O(4) quantum rotors on the body-centred cubic lattice

Each site of the infinite body-centred cubic lattice has a unit vector n with 4 components, whose squared angular momentum L² has levels l(l + 2). A site has 8 neighbours.
H = ½ Σ L_i² − (2/3) Σ_⟨ij⟩ n_i·n_j.
Bound the ground-state energy per site, e.

Bounds are rounded outwards (lower ones down, upper ones up). Gaps come from the printed bounds.

Write the coupling as −(8/3)n·γn, where the matrix γ has 1/8 on bonds. Then −1 ≤ γ ≤ 1, and dropping L² gives e ≥ −8/3. Next give each bond the share |γ_ij| of its ends' kinetic energy. Its ground state is rotation invariant, and there it is |γ_ij| times the pendulum L² − (16/3) cos θ, with cos θ = n_i·n_j, which is tridiagonal on the zonal harmonics C_l, since cos θ C_l = ((l + 2)C_(l+1) + l C_(l−1))/(2l + 2). Its off-diagonal entries are negative, so putting any positive numbers in place of the C_l bounds it by the least ratio of a row's value to its C_l. Successive ratios C_l/C_(l−1) = 0.333, 0.193, 0.149, 1, 1, … give at least −1.777. The shares add up to ½ per site, so e ≥ −0.889.

Completing a square gives L_i² ≥ div F_i − F_i² for any tangent field F_i. For a matrix B = b(γ), let F_i be the part of (Bn)_i tangent to the sphere, and s = n_i·(Bn)_i. Then L_i² ≥ 3(B_ii − s) + s² − (Bn)_i², and s² − 3s ≥ −9/4. What is left of H is a quadratic form in unit vectors, which its extreme eigenvalue bounds, so
e ≥ (3/2) tr b − 9/8 − ½ max(b² + (16/3)γ),
with the trace taken per site and the maximum over −1 ≤ γ ≤ 1. Closed walks give tr γ² = 8/8² = 1/8, tr γ⁴ = 216/8⁴ and tr γ⁶ = 8000/8⁶, while tr γ = tr γ³ = tr γ⁵ = 0.
b = 2.18 − 1.22γ has tr b = 2.18 and b² + (16/3)γ = 4.7524 + (53/3750)γ + 1.4884γ² ≤ 6.255, so e ≥ −0.983.
b = 2.33 − 1.26γ − 0.71γ² has tr b = 2.24125 and b² + (16/3)γ = 5.4289 − (4037/7500)γ − 1.721γ² + 1.7892γ³ + 0.5041γ⁴ ≤ 5.467, so e ≥ −0.497.
b = 2.32 − 1.15γ − 0.58γ² − 0.37γ³ has tr b = 2.2475 and b² + (16/3)γ = 5.3824 − (1/375)γ − 1.3687γ² − 0.3828γ³ + 1.1874γ⁴ + 0.4292γ⁵ + 0.1369γ⁶ ≤ 5.383, so e ≥ −0.446.
The spherical model's b = √(16/3 − (16/3)γ) has tr b ≥ 2.2654 by Gauss quadrature, so e ≥ −0.394, which is the spin-wave energy less 9/8, but for rounding and the error of that quadrature.

From above, independent rotors with |ψ|² = exp(κ cos θ) have ⟨cos θ⟩ = m(κ) = I₂(κ)/I₁(κ) and energy (3/8)κm − (8/3)m². At κ = 3, m = 0.5679 and e ≤ −0.221. The bound from a Jastrow state, |ψ|² = exp(−0.51 × potential energy), is only −0.110.

The table collects the lower bounds, by the degree of b. Gaps to −0.221 are relative to the best trial state's |e|, 0.221.
method | e ≥ | gap | seconds
single bonds | −0.889 | 302% | –
degree 1 | −0.983 | 345% | 0.005
degree 2 | −0.497 | 125% | 0.01
degree 3 | −0.446 | 102% | 0.01
degree 5 | −0.408 | 85% | 0.02
degree 8 | −0.397 | 80% | 0.05
square root | −0.394 | 78% | 0.1
So −0.394 ≤ e ≤ −0.221. Second-order perturbation theory gives −(4 × 4/9)/12 ≈ −0.148, above a trial state. Spin waves give −8/3 + 3/2 × 2.266 ≈ 0.73, above a trial state.

With the coupling scaled, and the better lower bound's gap relative to the size of the upper bound:
factor | e ≥ (bonds) | e ≥ (square root) | e ≤ | state | gap
1/8 | −0.01840 | −0.00311 | −0.00229 | Jastrow | 36%
1/4 | −0.0720 | −0.0127 | −0.0089 | Jastrow | 43%
1/2 | −0.2683 | −0.0555 | −0.0332 | Jastrow | 67%
2 | −2.538 | −1.653 | −1.413 | product | 17%
4 | −6.436 | −4.996 | −4.700 | product | 6.3%
16 | −33.55 | −30.20 | −29.75 | product | 1.5%